Certified correlations of the spin-1 Ising–Heisenberg bond-alternating chain

Each cell n ∈ ℤ has spins aₙ and bₙ of length 1 (ħ = 1), and

H = Σₙ [aₙ·bₙ − 0.5 bᶻₙaᶻₙ₊₁].

Bound the mean of O = aₙ·bₙ, averaged over n, in every ground state, and then other correlations.

Bounds, including those on probabilities, are rounded outwards (lower ones down, upper ones up). Widths and probabilities come from the printed bounds.

The spectrum of O runs from −2 to 1. A matrix-product state of bond dimension χ = 32 has energy at most U = −2.0613 per cell. A ground state of H is a trial state for H + tΣₙO, so if that operator's energy is at least L(t), then t⟨O⟩ ≥ L(t) − U.

For t = 2, that operator is the sum of the translates of

K = 1.5 a₁·b₁ + 1.5 a₂·b₂ − 0.5 bᶻ₁aᶻ₂.

The lowest sectors of K begin at −6.037 for total Sᶻ = 0, −4.537 for ±1 and −3.139 for ±2. The lowest is a root of 8λ⁴ + 60λ³ − 2λ² − 543λ − 630. So ⟨O⟩ ≥ (−6.037 + 2.0613)/2 ≥ −1.988.

For t = −0.5, take

K = 0.25 a₁·b₁ + 0.25 a₂·b₂ − 0.5 bᶻ₁aᶻ₂.

The lowest sectors of K begin at −1.1972 for total Sᶻ = 0, −0.949 for ±1 and −0.726 for ±2. The lowest is a root of 8λ³ + 10λ² − 2λ − 3. So ⟨O⟩ ≤ (−1.198 + 2.0613)/(−0.5) ≤ −1.726.

Averaged over translations, any state's density matrix on the consecutive sites a₁, b₁, a₂, b₂, a₃, b₃ (written a₁…b₃) has equal marginals on its first and last four spins. Minimizing the energy over all such matrices, at round values of t picked with hindsight from the optimization below, gives:

t | L(t) | ⟨O⟩
−0.5 | −1.179 | ≤ −1.764
−0.2 | −1.7031 | ≤ −1.791
−0.1 | −1.8887 | ≤ −1.726
0.2 | −2.4615 | ≥ −2.001
0.5 | −3.047 | ≥ −1.972
1 | −4.033 | ≥ −1.972

With t optimized for each side, and shown rounded, the interval closes as follows. Each row rests on separate certificates, which are not printed. Widths are fractions of the operator's spectral range.

best cluster tried of each length, by L(0) | L(0) | best t (lower, upper) | ⟨O⟩ | width | time
a₁b₁a₂ | −2.108 | 2.0, −0.453 | −1.988 to −1.729 | 8.6% | 0.05 s
a₁…b₂ | −2.108 | 2.0, −0.453 | −1.988 to −1.729 | 8.6% | 0.1 s
a₁…a₃ | −2.078 | 0.65, −0.278 | −1.970 to −1.799 | 5.7% | 0.3 s
a₁…b₃ | −2.078 | 0.65, −0.278 | −1.970 to −1.799 | 5.7% | 2 s

Without any U, a₁…b₃ allows −2 to 1; with U = −1.49999 (χ = 1), −2 to −0.999; with U = −1.926 (χ = 2), −2 to −1.511.

The same method bounds other means. The last two columns, from the density matrix that gives L(0) and from the trial state, are uncertified.

operator | spectral range | proved on a₁…b₃ | width | at L(0) | trial state
aₙ·bₙ | 3 | −1.970 to −1.799 | 5.7% | −1.901 | −1.925
bᶻₙaᶻₙ₊₁ | 2 | 0.183 to 0.525 | 17% | 0.353 | 0.273
(aᶻₙ)² | 1 | 0.655 to 0.805 | 15% | 0.732 | 0.717
aᶻₙbᶻₙ | 2 | −0.805 to −0.655 | 7.5% | −0.732 | −0.717
aˣₙbˣₙ + aʸₙbʸₙ | 2.828 | −1.297 to −0.993 | 11% | −1.169 | −1.208
bˣₙaˣₙ₊₁ + bʸₙaʸₙ₊₁ | 2.828 | −0.142 to 0.142 | 10% | 0.000 | 0.000
aᶻₙaᶻₙ₊₁ | 2 | −0.525 to −0.183 | 17% | −0.353 | −0.273
bᶻₙaᶻₙ₊₂ | 2 | −0.525 to −0.107 | 21% | −0.353 | −0.149
aᶻₙaᶻₙ₊₂ | 2 | 0.107 to 0.525 | 21% | 0.353 | 0.149

These averages over n have consequences. The spins aₙ and bₙ are entangled for at least some n, as −1.799 < −1, the limit for separable states. The spin aₙ has z component 0 with mean probability 19.5 to 34.5%. The sign of ⟨bˣₙaˣₙ₊₁ + bʸₙaʸₙ₊₁⟩ stays open.